Ground state of a quantum graph with one independent loop and four Dirichlet ends

The wires are AB, AC, BD, CE, CF, EH, FG, FH, HI, AO, BO, EO, FO of length 1. On each, the Hamiltonian is −d²/dx². At an end marked O, ψ = 0. At the vertices A to I, ψ is continuous and its outgoing slopes add up to zero. Bound the lowest level λ₁.

Bounds are rounded outwards (lower ones down, upper ones up), and the tabulated energies are rounded up. Gaps come from the printed bounds.

The total length is 13, and cutting BD, FG or HI would isolate a part from O, so rearrangement onto an interval with one free end gives λ₁ ≥ π²/676 ≥ 0.0146.

The torsion function w solves −w″ = 1. Its vertex values, named after the vertices, obey Σ(own − neighbour's)/ℓ = Σℓ/2, summed over a vertex's wires, of lengths ℓ:

6A − 2B − 2C = 3
−2A + 6B − 2D = 3
−2A + 6C − 2E − 2F = 3
−2B + 2D = 1
−2C + 6E − 2H = 3
−C + 4F − G − H = 2
−2F + 2G = 1
−2E − 2F + 6H − 2I = 3
−2H + 2I = 1

So (A, B, C, D, E, F, G, H, I) = (228, 210, 330, 258, 293, 325, 373, 405, 453)/96.

wire | ℓ | w, with x from the first end | maximum | ∫w | ∫w²
AB | 1 | 19/8 + 5x/16 − x²/2 | 2.424 at x = 5/16 | 2.365 | 5.596
AC | 1 | 19/8 + 25x/16 − x²/2 | 55/16 at C | 2.990 | 9.033
BD | 1 | 35/16 + x − x²/2 | 43/16 at D | 121/48 | 6.377
CE | 1 | 55/16 + 11x/96 − x²/2 | 3.444 at x = 11/96 | 3.328 | 11.090
CF | 1 | 55/16 + 43x/96 − x²/2 | 3.538 at x = 43/96 | 3.495 | 12.215
EH | 1 | 293/96 + 5x/3 − x²/2 | 135/32 at H | 119/32 | 13.944
FG | 1 | 325/96 + x − x²/2 | 3.885 at G | 119/32 | 13.851
FH | 1 | 325/96 + 4x/3 − x²/2 | 135/32 at H | 3.885 | 15.156
HI | 1 | 135/32 + x − x²/2 | 151/32 at I | 4.552 | 20.744
AO | 1 | 19/8 − 15x/8 − x²/2 | 19/8 at A | 61/48 | 2.086
BO | 1 | 35/16 − 27x/16 − x²/2 | 35/16 at B | 1.177 | 1.786
EO | 1 | 293/96 − 245x/96 − x²/2 | 3.052 at E | 1.609 | 3.368
FO | 1 | 325/96 − 277x/96 − x²/2 | 3.385 at F | 1.776 | 4.111

For a positive function, the least value of −w″/w is a lower bound (Barta), so λ₁ ≥ 1/max w ≥ 0.2119. As a trial state, w gives λ₁ ≤ ∫w/∫w² ≈ 36.406/119.36, at most 0.3051.

Grounding one more vertex (ψ = 0 there) gives a lowest level of at most λ₂. The new torsion function peaks at 33/8 for A, 9/2 for B, 3 for C, 60/13 for D, 2.609 for E, 51/22 for F, 3.715 for G, 2.397 for H and 2.880 for I. With F grounded it has A = 18/11, B = 20/11, C = 35/22, D = 51/22, E = 18/11, G = 1/2, H = 20/11, I = 51/22 and peaks at D and at I, so Barta gives λ₂ ≥ 0.431.

With more digits, the energy of w is 36.4063/119.356 ≈ 0.30502, and its variance is 13/119.356 − 0.30502² ≈ 0.01588. Temple's bound is 0.30502 − 0.01588/(0.431 − 0.30502), so λ₁ ≥ 0.1789, no better than Barta's 0.2119. Each further step solves −v″ = w and replaces w by v. The table gives its energy and variance, and Temple's bound both with λ₂ ≥ 0.431 and with λ₂ ≥ 0.672, which an exact count of levels proves.

step | upper | variance | lower, with 0.431 | with 0.672 | smaller gap/upper | time so far
1 | 0.30503 | 0.01588 | 0.1789 | 0.2617 | 14% | <1 ms
2 | 0.29482 | 0.00083 | 0.2887 | 0.2926 | 0.75% | 2 ms
3 | 0.293105 | 0.000151 | 0.29200 | 0.29270 | 0.14% | 4 ms
4 | 0.292784 | 2.85×10⁻⁵ | 0.292577 | 0.292708 | 0.026% | 6 ms